Spectral gap of a quantum graph with ten vertices and 14 wires

The wires are AB, AF, AI, BE, BG, CH, DF, EG, EH, FH, GH of length 1; BC, CD, DJ of length 2. The Hamiltonian is −d²/dx², with ψ continuous and outgoing slopes that add up to zero at each vertex, so λ₁ = 0. Bound the gap λ₂. Does an extra wire raise it or lower it?

Bounds are rounded outwards (lower ones down, upper ones up). Percentages and ratios come from the printed bounds.

Cutting AI or DJ disconnects the graph, so rearrangement compares it only with an interval of the same length 17 (Nicaise): λ₂ ≥ π²/289 ≥ 0.0341.

From above, take ψ linear on each wire, with A = −2, B = −3, C = 0, D = 5, E = −3, F = 1, G = −3, H = −2, I = −2, J = 11.

wire | ℓ | ∫ψ′² | ∫ψ | ∫ψ²
AB | 1 | 1 | −5/2 | 19/3
AF | 1 | 9 | −1/2 | 1
AI | 1 | 0 | −2 | 4
BC | 2 | 9/2 | −3 | 6
BE | 1 | 0 | −3 | 9
BG | 1 | 0 | −3 | 9
CD | 2 | 25/2 | 5 | 50/3
CH | 1 | 4 | −1 | 4/3
DF | 1 | 16 | 3 | 31/3
DJ | 2 | 18 | 16 | 134
EG | 1 | 0 | −3 | 9
EH | 1 | 1 | −5/2 | 19/3
FH | 1 | 9 | −1/2 | 1
GH | 1 | 1 | −5/2 | 19/3
all | 17 | 76 | 1/2 | 661/3

With its mean removed, λ₂ ≤ 76/(661/3 − (1/2)²/17) = 15504/44945 ≤ 0.3450.

On all such functions, ∫ψ′² − 0.33∫ψ² has the diagonal (2.67, 2.95, 1.45, 1.45, 2.67, 2.67, 2.67, 3.56, 0.89, 0.28) and the off-diagonals −1.055 for ℓ = 1 and −0.61 for ℓ = 2. Of its pivots 2.67, 2.53, 1.30, 1.16, 2.17, 1.09, 0.800, −13.3, 0.549, 0.011, one is negative, so these functions' gap exceeds 0.33. The rest of a general ψ vanishes at the vertices, adds its energy without a cross term, and costs at least π²/4. By Cauchy–Schwarz, 1/λ₂ ≤ 1/0.33 + 4/π², so λ₂ ≥ 0.2910. Dividing the wires into equal elements, the same two arguments give:

length | nodes | lower | upper | width/upper | time
1 | 13 | 0.3079 | 0.3179 | 3.1% | 2 ms
1/2 | 30 | 0.3093 | 0.3118 | 0.80% | 3 ms
1/4 | 64 | 0.30964 | 0.31026 | 0.20% | 6 ms
1/8 | 132 | 0.30973 | 0.30989 | 0.052% | 10 ms

On a wire of length ℓ, a solution of energy k² is fixed by its end values, which allows an exact count. The number of levels below k² is Σ⌊kℓ/π⌋ plus the number of negative Gaussian pivots of the vertex matrix with diagonal Σ cot kℓ and off-diagonals −1/sin kℓ.

Here every kℓ is below π, so only the pivots count.

k | pivots, A to J | count
0.55655 | 4.82, 4.57, 2.32, 2.06, 3.92, 1.96, 1.47, −24.0, 1.00, 3.9×10⁻⁵ | 1
0.55656 | 4.82, 4.57, 2.32, 2.06, 3.92, 1.96, 1.47, −24.0, 1.00, −3.4×10⁻⁶ | 2

The count alone gives 0.309747 ≤ λ₂ ≤ 0.309760, and its lower bound is 9.1 times the first one.

An extra wire adds both a connection and some length. The same count is repeated for four of the 45 pairs of vertices, starting where the trial ψ differs most.

added | ℓ | trial ψ at its vertices | new λ₂ ≥ | new λ₂ ≤ | change of midpoint
BJ | 1 | −3, 11 | 0.64123 | 0.64124 | +107%
BJ | 3 | −3, 11 | 0.37200 | 0.37201 | +20%
BJ | 8 | −3, 11 | 0.13042 | 0.13043 | −58%
DH | 1 | 5, −2 | 0.40949 | 0.40950 | +32%
DH | 3 | 5, −2 | 0.33558 | 0.33559 | +8.3%
DH | 8 | 5, −2 | 0.17724 | 0.17725 | −43%
FH | 1 | 1, −2 | 0.32100 | 0.32101 | +3.6%
FH | 3 | 1, −2 | 0.31179 | 0.31180 | +0.66%
FH | 8 | 1, −2 | 0.17973 | 0.17974 | −42%
EI | 1 | −3, −2 | 0.30084 | 0.30086 | −2.9%
EI | 3 | −3, −2 | 0.27449 | 0.27450 | −11%
EI | 8 | −3, −2 | 0.13821 | 0.13822 | −55%

Among these, the largest rise is 107%, for BJ of length 1, and the largest fall is 58%, for BJ of length 8.